Two electrons and a fixed charge of −0.5 in a trap, lowest ³S state: a lower bound from the local energy, built term by term

Electrons 1 and 2 move around a fixed centre of charge −0.5. Their distances from it are a and b, and from each other u, and ∇ acts on the coordinates of both. A harmonic trap of frequency 2.5 pulls both towards the centre. E is the lowest level with orbital angular momentum 0 whose spatial wave function is antisymmetric in 1 and 2. In atomic units
  H = −∇²/2 + V, with V = 1/(2a) + 1/(2b) + 1/u + 25a²/8 + 25b²/8.
A large variational calculation gives E ≈ 14.88132 (computed). The task is to prove a lower bound without a basis set.

Use Hylleraas's coordinates s = a + b, t = a − b and u. Let p = ab, and let c = (a² + b² − u²)/(2ab) be the cosine of the angle at the centre. So V = 1/u + s/(2p) + 25s²/16 + 25t²/16, and the configurations are |t| ≤ u ≤ s. The lowest state is unique and has no nodes beyond those that its symmetry forces, so it is χ times a function of s, t and u that is even in t, where χ = st. As ∇²χ = 0, ∇²(χf) = χΔf, where Δf = ∇²f + 2∇χ·∇f/χ. Then
  |∇s|² = 2, |∇t|² = 2, |∇u|² = 2, ∇s·∇t = 0, ∇s·∇u = s(1 − c)/u, ∇t·∇u = t(1 + c)/u, Δs = 4/s + 2s/p, Δt = 4/t − 2t/p, Δu = 8/u.

The local energy of φ = χ exp(−S) is
  W = Hφ/φ = V + ΔS/2 − |∇S|²/2.
For any state ψ of this form, integration by parts gives ⟨ψ|H − W|ψ⟩ = ∫|∇ψ − ψ∇φ/φ|²/2 ≥ 0, so E ≥ inf W (Barta's inequality). Here S must be finite inside the region. It may have cusps, but no kink across a surface, which would add a delta function to W. W is concave in the coefficients of S, so optimizing them is a convex problem with one constraint for each configuration, and only a few constraints are active. Adding a multiple of f to S changes W at the rate Δf/2 − ∇S·∇f. It can raise the best bound by at most its coefficient times the sum of these rates, weighted by the active constraints' Lagrange multipliers. Limits are for ε → 0⁺. Where W diverges, the constraint is that its leading coefficient is not negative, and the rates are those of that coefficient. The rates use the printed coefficients. Multipliers and optimized values are only computed. The multipliers add up to 1, apart from those where W diverges, and negligible ones are left out. “Proved” means that W ≥ the bound, with its denominators cleared, was verified rigorously for all configurations by Bernstein subdivision. Proved bounds are rounded down, and the gaps and their percentages come from the bounds and E as printed.

Start with S = αs + βu + γ(a² + b²), for which
  W = 2α/s + (4β + 1)/u + 6γ − β² + 2γa/s + 2γa/t + 2γb/s − 2γb/t + (2α + 1)s/(2p) + 25s²/16 + 25t²/16 − (α + γa + γb)² − (γa − γb)² − βs(1 − c)(α + γa + γb)/u − βt(1 + c)(γa − γb)/u.
With γ = 1.25, β = −0.12 and α = −0.15, E ≥ 14.5 is proved, which leaves a gap of 0.38 to the computed E.
At the optimum, the active constraints are:
  (1) s = 1.66, t = 0, u = 1.37 (111° apart as seen from the centre): multiplier 1
  (2) s = 1/ε, t = 0, u = 1/ε (both far away, in line on opposite sides of the centre): ε²W → 25/16 − γ², multiplier 1.6

Each new term comes from a scan of simple ones, with constants sized from the variational wave function. Every candidate in turn is added, with all the coefficients roughly optimized, and one is picked by how much of the gap it closes, with a penalty for a long Δf. The other candidates shown are sampled afterwards, favouring those that gain, but leaving out any that beat it or nearly tie. Pairs of the candidates shown are tried too, though some may be skipped. A pair is kept only if it looks clearly better than those tried that include the term picked and have no tiny coefficient. The search also tries dropping a term that it added earlier, or changing any constant in it. These tries are reported only when they are adopted.

Round 1. About 110 candidates are tried for a term δf, including these:
  f = t²/u, Δf = −4t²(2 + c)/u³ + 12/u − 4t²/(up).
  f = u²/(5 + s)³, Δf = 20/(5 + s)³ − 12s(1 − c)/(5 + s)⁴ − 12u²/(s(5 + s)⁴) − 6su²/(p(5 + s)⁴) + 24u²/(5 + s)⁵.
  f = t²/s, Δf = 12/s − 6t²/(sp).
  f = u²/(5 + s)², Δf = 20/(5 + s)² − 8s(1 − c)/(5 + s)³ − 8u²/(s(5 + s)³) − 4su²/(p(5 + s)³) + 12u²/(5 + s)⁴.
  f = u²/(10 + s²), Δf = 20/(10 + s²) − 8s²(1 − c)/(10 + s²)² − 12u²/(10 + s²)² − 4s²u²/(p(10 + s²)²) + 16s²u²/(10 + s²)³.
With all the coefficients optimized again:
  f | rates at (1), (2) | weighted sum | best δ | bound
  t²/u | 4.4, 0 | 4.4 | 0.047 | 14.66
  u²/(5 + s)³ | 0.0015, 0 | 0.0015 | 4.0 | 14.52
  t²/s | 3.6, 0 | 3.6 | 0.078 | 14.77
  u²/(5 + s)² | 0.020, 0 | 0.02 | 0.89 | 14.52
  u²/(10 + s²) | 0.059, 0 | 0.059 | 0.27 | 14.52
Keep t²/s, so that S = αs + βu + γ(a² + b²) + δt²/s.
With δ = 0.08, γ = 1.25, β = −0.13 and α = −0.18, E ≥ 14.766 is proved, which leaves a gap of 0.12.
At the optimum, the active constraints are:
  (1) s = 1.81, t = 0.88, u = 1.35 (81° apart as seen from the centre): multiplier 1
  (2) s = 1/ε, t = 0, u = 1/ε (both far away, in line on opposite sides of the centre): ε²W → 25/16 − γ², multiplier 0.31

Round 2. About 110 candidates are tried for a term ηf, including these:
  f = ln(2 + t²), Δf = 12/(2 + t²) − 4t²/(p(2 + t²)) − 8t²/(2 + t²)².
  f = u²/(5 + s), Δf = 20/(5 + s) − 4s(1 − c)/(5 + s)² − 4u²/(s(5 + s)²) − 2su²/(p(5 + s)²) + 4u²/(5 + s)³.
  f = su, Δf = 2s(5 − c)/u + 4u/s + 2su/p.
  f = 1/(10 + s + u), Δf = −4/(s(10 + s + u)²) − 8/(u(10 + s + u)²) − 2s/(p(10 + s + u)²) + 8/(10 + s + u)³ + 4s(1 − c)/(u(10 + s + u)³).
  f = t²/(2 + u), Δf = 12/(2 + u) − 4t²/(p(2 + u)) − 4t²(3 + c)/(u(2 + u)²) + 4t²/(2 + u)³.
  f = ln(1 + s²), Δf = 12/(1 + s²) + 4s²/(p(1 + s²)) − 8s²/(1 + s²)².
One more from the sample is left out, because its weighted sum of rates is unreliable.
With all the coefficients optimized again:
  f | rates at (1), (2) | weighted sum | best η | bound
  ln(2 + t²) | −0.56, 0 | −0.56 | −0.022 | 14.779
  u²/(5 + s) | 0.24, 0 | 0.24 | 0.10 | 14.790
  su | 1.2, −5 | −0.35 | no gain (meaning under about 1% of what is left to gain)
  1/(10 + s + u) | 0.0026, 0 | 0.0026 | 24 | 14.828
  t²/(2 + u) | −0.21, 0 | −0.21 | −0.053 | 14.779
  ln(1 + s²) | −0.23, 0 | −0.23 | −0.23 | 14.813
Keep 1/(10 + s + u), so that S = αs + βu + γ(a² + b²) + δt²/s + η/(10 + s + u).
With η = 24, δ = 0.074, γ = 1.246, β = 0.01 and α = −0.037, E ≥ 14.826 is proved, which leaves a gap of 0.055.
At the optimum, the active constraints are:
  (1) s = 1.79, t = 0.72, u = 1.31 (84° apart as seen from the centre): multiplier 0.98
  (2) s = 4.6, t = 3.3, u = 4.6 (in line on opposite sides of the centre): multiplier 0.02
  (3) s = ε + ε², t = ε, u = ε (both at the centre, in line on the same side of the centre): ε²W → 2α − 6δ − η/50 + 1, multiplier 0.17

Round 3. About 100 candidates are tried for a term ζf, including these:
  f = a²/(3 + a) + b²/(3 + b).
  f = ln(1 + s²).
  f = t²/(0.5 + u), Δf = 12/(0.5 + u) − 4t²/(p(0.5 + u)) − 4t²(3 + c)/(u(0.5 + u)²) + 4t²/(0.5 + u)³.
  f = t²/(1 + s + u), Δf = 12/(1 + s + u) − 4t²/(p(1 + s + u)) − 4t²/(s(1 + s + u)²) − 4t²(3 + c)/(u(1 + s + u)²) − 2st²/(p(1 + s + u)²) + 4st²(1 − c)/(u(1 + s + u)³) + 8t²/(1 + s + u)³.
  f = st²/(s² + t²), Δf = 4(3s² − t²)(s⁴ − 4s²t² + t⁴)/(s(s² + t²)²(s² − t²)).
  f = su.
With all the coefficients optimized again:
  f | rates at (1), (2), (3) | weighted sum | best ζ | bound
  a²/(3 + a) + b²/(3 + b) | 0.25, −7.1, 0 | 0.10 | 0.36 | 14.846
  ln(1 + s²) | −0.37, −3.8, 0 | −0.44 | −0.16 | 14.851
  t²/(0.5 + u) | 0.87, −7.0, 0 | 0.71 | 0.010 | 14.832
  t²/(1 + s + u) | 0.44, −3.6, 0 | 0.36 | 0.029 | 14.833
  st²/(s² + t²) | 0.36, −4.8, −1 | 0.087 | no gain
  su | 1.5, −86, 0 | −0.25 | no gain
Keep ln(1 + s²), so that S = αs + βu + γ(a² + b²) + δt²/s + η/(10 + s + u) + ζ ln(1 + s²).
With ζ = −0.16, η = 24, δ = 0.1, γ = 1.223, β = 0.009 and α = 0.141, E ≥ 14.85 is proved, which leaves a gap of 0.031.
At the optimum, the active constraints are:
  (1) s = 1.54, t = 0.82, u = 1.12 (72° apart as seen from the centre): multiplier 0.64
  (2) s = 2.34, t = 0.9, u = 1.7 (84° apart as seen from the centre): multiplier 0.32
  (3) s = 3.1, t = 0, u = 3.1 (in line on opposite sides of the centre): multiplier 0.04

Round 4. About 80 candidates are tried for a term κf, including these:
  f = st²/(2 + s² + t²), Δf = 12s/(2 + s² + t²) + 4t²/(s(2 + s² + t²)) − 2st²/(p(2 + s² + t²)) − 48st²/(2 + s² + t²)² − 4s³t²/(p(2 + s² + t²)²) + 4st⁴/(p(2 + s² + t²)²) + 16s³t²/(2 + s² + t²)³ + 16st⁴/(2 + s² + t²)³.
  f = ln(2 + u), Δf = 8/(u(2 + u)) − 2/(2 + u)².
  f = u/(2 + s), Δf = 8/(u(2 + s)) − 2s(1 − c)/(u(2 + s)²) − 4u/(s(2 + s)²) − 2su/(p(2 + s)²) + 4u/(2 + s)³.
  f = t²u/(0.5 + s)², Δf = 4t²(3 + c)/(u(0.5 + s)²) + 12u/(0.5 + s)² − 4t²u/(p(0.5 + s)²) + 4st²(c − 1)/(u(0.5 + s)³) − 8t²u/(s(0.5 + s)³) − 4st²u/(p(0.5 + s)³) + 12t²u/(0.5 + s)⁴.
  f = t²u/(2 + s)², Δf = 4t²(3 + c)/(u(2 + s)²) + 12u/(2 + s)² − 4t²u/(p(2 + s)²) + 4st²(c − 1)/(u(2 + s)³) − 8t²u/(s(2 + s)³) − 4st²u/(p(2 + s)³) + 12t²u/(2 + s)⁴.
  f = t⁴/s², Δf = 40t²/s² + 4t⁴/s⁴ − 12t⁴/(s²p).
The rates are left out, because not all their weighted sums are reliable.
With all the coefficients optimized again:
  f | best κ | bound
  st²/(2 + s² + t²) | −0.020 | 14.856
  ln(2 + u) | −0.37 | 14.863
  u/(2 + s) | 0.26 | 14.856
  t²u/(0.5 + s)² | 0.020 | 14.857
  t²u/(2 + s)² | 0.056 | 14.856
  t⁴/s² | no gain
Keep ln(2 + u), so that S = αs + βu + γ(a² + b²) + δt²/s + η/(10 + s + u) + ζ ln(1 + s²) + κ ln(2 + u).
With κ = −0.37, ζ = −0.23, η = 9, δ = 0.1, γ = 1.225, β = 0.027 and α = 0.1135, E ≥ 14.8621 is proved, which leaves a gap of 0.019.
At the optimum, the active constraints are:
  (1) s = 1.69, t = 0.71, u = 1.08 (64° apart as seen from the centre): multiplier 0.35
  (2) s = 2.01, t = 0.68, u = 1.14 (58° apart as seen from the centre): multiplier 0.25
  (3) s = 1.4, t = 0.89, u = 1.4 (in line on opposite sides of the centre): multiplier 0.23
  (4) s = 2.71, t = 1.16, u = 2.71 (in line on opposite sides of the centre): multiplier 0.17

Round 5. About 80 candidates are tried for a term νf, including these:
  f = u³/s, Δf = 6u(5 + c)/s − 2u³/(sp).
  f = t²u/(0.5 + s)².
  f = t²/(5 + s)², Δf = 12/(5 + s)² − 4t²/(p(5 + s)²) − 8t²/(s(5 + s)³) − 4st²/(p(5 + s)³) + 12t²/(5 + s)⁴.
  f = ln(5 + u²), Δf = 20/(5 + u²) − 8u²/(5 + u²)².
  f = u/(2 + s)², Δf = 8/(u(2 + s)²) − 4s(1 − c)/(u(2 + s)³) − 8u/(s(2 + s)³) − 4su/(p(2 + s)³) + 12u/(2 + s)⁴.
  f = t⁴/(2 + s)⁴, Δf = 40t²/(2 + s)⁴ − 8t⁴/(p(2 + s)⁴) − 16t⁴/(s(2 + s)⁵) − 8st⁴/(p(2 + s)⁵) + 40t⁴/(2 + s)⁶.
One more from the sample is left out, because its weighted sum of rates is unreliable.
With all the coefficients optimized again:
  f | rates at (1), (2), (3), (4) | weighted sum | best ν | bound
  u³/s | 6.0, 5.5, −2.4, −27 | −1.7 | −0.00063 | 14.8632
  t²u/(0.5 + s)² | 0.85, 0.88, −2.5, −0.49 | −0.14 | −0.0039 | 14.8629
  t²/(5 + s)² | 0.0399, 0.0595, −0.110, −0.0227 | −0.00032 | no gain
  ln(5 + u²) | 0.698, 0.566, 0.166, −2.14 | 0.060 | 0.017 | 14.8634
  u/(2 + s)² | 0.0880, 0.112, −0.277, −0.0281 | −0.0097 | no gain
  t⁴/(2 + s)⁴ | 0.033, 0.026, −0.0082, 0.022 | 0.020 | 0.27 | 14.8662
Keep t⁴/(2 + s)⁴, so that S = αs + βu + γ(a² + b²) + δt²/s + η/(10 + s + u) + ζ ln(1 + s²) + κ ln(2 + u) + νt⁴/(2 + s)⁴.
With ν = 0.26, κ = −0.26, ζ = −0.2, η = 13, δ = 0.095, γ = 1.228, β = 0.019 and α = 0.104, E ≥ 14.8653 is proved, which leaves a gap of 0.016.
At the optimum, the active constraints are:
  (1) s = 1.69, t = 0.57, u = 1.09 (71° apart as seen from the centre): multiplier 0.52
  (2) s = 1.38, t = 0.98, u = 1.38 (in line on opposite sides of the centre): multiplier 0.17
  (3) s = 2.7, t = 1.47, u = 2.7 (in line on opposite sides of the centre): multiplier 0.16
  (4) s = 2.14, t = 0, u = 1.28 (73° apart as seen from the centre): multiplier 0.14
  (5) s = 3, t = 0, u = 3 (in line on opposite sides of the centre): multiplier 0.01

Round 6. About 50 candidates are tried for a term τf, including these:
  f = t⁴/(2 + s)³, Δf = 40t²/(2 + s)³ − 8t⁴/(p(2 + s)³) − 12t⁴/(s(2 + s)⁴) − 6st⁴/(p(2 + s)⁴) + 24t⁴/(2 + s)⁵.
  f = u²/(5 + s)².
  f = t²u/s², Δf = 8t²(1 + c)/(s²u) + 12u/s² + 4t²u/s⁴ − 8t²u/(s²p).
  f = u²/(0.5 + s)², Δf = 20/(0.5 + s)² − 8s(1 − c)/(0.5 + s)³ − 8u²/(s(0.5 + s)³) − 4su²/(p(0.5 + s)³) + 12u²/(0.5 + s)⁴.
  f = u/(0.5 + s), Δf = 8/(u(0.5 + s)) − 2s(1 − c)/(u(0.5 + s)²) − 4u/(s(0.5 + s)²) − 2su/(p(0.5 + s)²) + 4u/(0.5 + s)³.
  f = t²/(s + u), Δf = 12/(s + u) − 4t²/(p(s + u)) − 4t²/(s(s + u)²) − 4t²(3 + c)/(u(s + u)²) − 2st²/(p(s + u)²) + 4st²(1 − c)/(u(s + u)³) + 8t²/(s + u)³.
  f = t²u/s, Δf = 2t²(5 + 3c)/(su) + 12u/s − 6t²u/(sp).
With all the coefficients optimized again:
  f | rates at (1), (2), (3), (4), (5) | weighted sum | best τ | bound
  t⁴/(2 + s)³ | 0.0965, −0.243, −0.0714, 0, 0 | −0.0026 | no gain
  u²/(5 + s)² | 0.100, −0.0395, −0.325, 0.0643, −0.362 | −0.0013 | −0.15 | 14.8663
  t²u/s² | 1.8, −9.2, −2.4, 1.7, 2 | −0.75 | −0.011 | 14.8700
  u²/(0.5 + s)² | 0.89, −2.7, −1.0, 0.67, −0.72 | −0.070 | −0.0053 | 14.8664
  u/(0.5 + s) | 0.589, −1.84, −0.622, 0.492, −0.421 | −0.041 | −0.0064 | 14.8664
  t²/(s + u) | 1.1, −2.9, −0.89, 1.8, 1 | 0.20 | 0.040 | 14.8712
  t²u/s | 2.9, −10, −9.7, 3.6, 6 | −1.2 | −0.0065 | 14.8699
Keep t²/(s + u), so that S = αs + βu + γ(a² + b²) + δt²/s + η/(10 + s + u) + ζ ln(1 + s²) + κ ln(2 + u) + νt⁴/(2 + s)⁴ + τt²/(s + u).
With τ = 0.04, ν = 0.45, κ = −0.5, ζ = −0.263, η = 2, δ = 0.072, γ = 1.2273, β = 0.0278 and α = 0.0936, E ≥ 14.8707 is proved, which leaves a gap of 0.011.

In all, S = 0.0936s + 0.0278u + 1.2273(a² + b²) + 0.072t²/s + 2/(10 + s + u) − 0.263 ln(1 + s²) − 0.5 ln(2 + u) + 0.45t⁴/(2 + s)⁴ + 0.04t²/(s + u)
gives E ≥ 14.8707. The gap is 2.8% of the first one. Optimized, all the terms give 14.8712, and leaving out one that was added earlier would give:
  without t²/s: 14.809
  without 1/(10 + s + u): 14.8690
  without ln(1 + s²): 14.840
  without ln(2 + u): 14.8615
  without t⁴/(2 + s)⁴: 14.8628